Gap at charge neutrality of a Dirac cone in an oblique superlattice with plane group p2

In the infinite plane, H = σ·p + U + mσz with p = −i∇ and

U = −0.3 C₁ + 0.3 C₂
m = 0.2
C₁ = cos y
C₂ = cos(x − y)

The coordinates are the phases of the reciprocal basis vectors b₁ and b₂, the second anticlockwise of the first, and energies are in units of ħ|b₁| times the cone's velocity. Reciprocal vectors G = (h, j) have integer entries, and |G|² = h² + 0.5hj + 1.25j². Number the bands in order as …, −1, 1, …, continuing from the bare cones. Bound Δ = min E₁(k) − max E₋₁(k). Γ is the point k = 0.

Bounds, including those on ‖W‖ and |k| below, are rounded outwards (lower ones down, upper ones up). Percentages and bounds on Δ come from the printed numbers.

Term-by-term estimates bound the two entries of W = U + mσz: −0.4 ≤ 0.2 − 0.3 C₁ + 0.3 C₂ ≤ 0.8 and −0.8 ≤ −0.2 − 0.3 C₁ + 0.3 C₂ ≤ 0.4. So ‖W‖ ≤ 0.8.

H has no lowest level, so a truncated matrix A gives no bound by itself. In the window |E| < 0.68, and for |k| ≤ 0.679, an omitted wave keeps a margin d = |G| − 0.679 − 0.8 − 0.68. If every d is positive, the omitted block of H − E has an inverse between ±1/d, even while W is being switched on. So by the Schur complement, with N states kept, bands −1 and 1 lie between levels N/2 and N/2 + 1 of A − R and the same levels of A + R, where R = Σ W|p⟩⟨p|W/d over the omitted states. A bound counts only if it falls inside the window. Where a coarse search puts the edges:

states | least d | E₋₁ at (0, 0), in A | certified | E₁ at (0, 0), in A | certified
18 | (√4 − 0.679) − 1.48 ≈ −0.16 | −0.1762 | no bound | 0.1762 | no bound
46 | (√8.75 − 0.679) − 1.48 ≈ 0.80 | −0.17506 | [−0.17511, −0.17500] | 0.17506 | [0.17500, 0.17511]

In A, E₋₁ is too low with 18 states, and E₁ is too high with 18 states. The lattice's symmetries, with the spin turned to match, leave 1/2 of the zone, a polygon with corners (5/38, −10/19), (−5/38, 10/19), (23/38, −8/19), (15/38, 8/19) and (15/38, −11/19).

k | bare cones | E₋₁ | E₁
(0, 0) | 0, 0 | [−0.176, −0.175] | [0.175, 0.176]
(1/2, 0) | −0.50, 0.50 | [−0.464, −0.462] | [0.462, 0.464]
(0, 1/2) | −0.56, 0.56 | [−0.517, −0.514] | [0.514, 0.517]
(1/2, −1/2) | −0.66, 0.66 | [−0.585, −0.582] | [0.582, 0.585]
(5/38, −10/19) | −0.57, 0.57 | [−0.522, −0.519] | [0.519, 0.522]
(23/38, −8/19) | −0.68, 0.68 | [−0.573, −0.570] | [0.570, 0.573]

A is affine in k. On a triangle, the top Ritz value of A + R in the centre's states up to band −1 is convex, and so greatest at a corner. Six triangles give E₋₁ ≤ −0.120:

corners | top Ritz value there
(−5/76, 5/19), (−5/38, 10/19), (15/76, 4/19) | −0.318, −0.503, −0.306
(0, 0), (−5/76, 5/19), (15/76, 4/19) | −0.120, −0.301, −0.326
(5/38, −10/19), (0, 0), (15/38, 8/19) | −0.211, −0.129, −0.318
(5/38, −10/19), (23/38, −8/19), (15/38, −11/19) | −0.477, −0.533, −0.568
(5/38, −10/19), (23/38, −8/19), (15/38, 8/19) | −0.316, −0.524, −0.194
(15/76, 4/19), (−5/38, 10/19), (15/38, 8/19) | −0.338, −0.461, −0.528

For E₁, add to A − R a large multiple of the projector on the centre's states up to band −1. By its rank, the least eigenvalue is still at most the level that bounds E₁. That is concave, and so least at a corner. Six triangles give E₁ ≥ 0.120:

corners | least eigenvalue there
(−5/76, 5/19), (−5/38, 10/19), (15/76, 4/19) | 0.318, 0.503, 0.305
(0, 0), (−5/76, 5/19), (15/76, 4/19) | 0.120, 0.301, 0.325
(5/38, −10/19), (0, 0), (15/38, 8/19) | 0.207, 0.129, 0.313
(5/38, −10/19), (23/38, −8/19), (15/38, −11/19) | 0.476, 0.533, 0.568
(5/38, −10/19), (23/38, −8/19), (15/38, 8/19) | 0.312, 0.523, 0.188
(15/76, 4/19), (−5/38, 10/19), (15/38, 8/19) | 0.338, 0.460, 0.527

Conversely, E₋₁ ≥ −0.17511 at Γ and E₁ ≤ 0.17511 there too, so Δ ≤ 0.35022. The slack is the distance to that, as a share of its size. Now bisect the worst cell repeatedly, each half keeping its parent's bound if that is better.

triangles | max E₋₁ ≤ | min E₁ ≥ | Δ ≥ | slack | time
6 + 6 | −0.120 | 0.120 | 0.240 | 31% | 53 ms
24 + 24 | −0.167 | 0.166 | 0.333 | 4.9% | 0.2 s
100 + 100 | −0.17500 | 0.17500 | 0.35000 | 0.063% | 1.1 s

So 0.35000 ≤ Δ ≤ 0.35022. Discarding the cells whose bounds rule them out puts the maximum within 0.017 of Γ and the minimum within 0.017 of Γ, up to symmetry.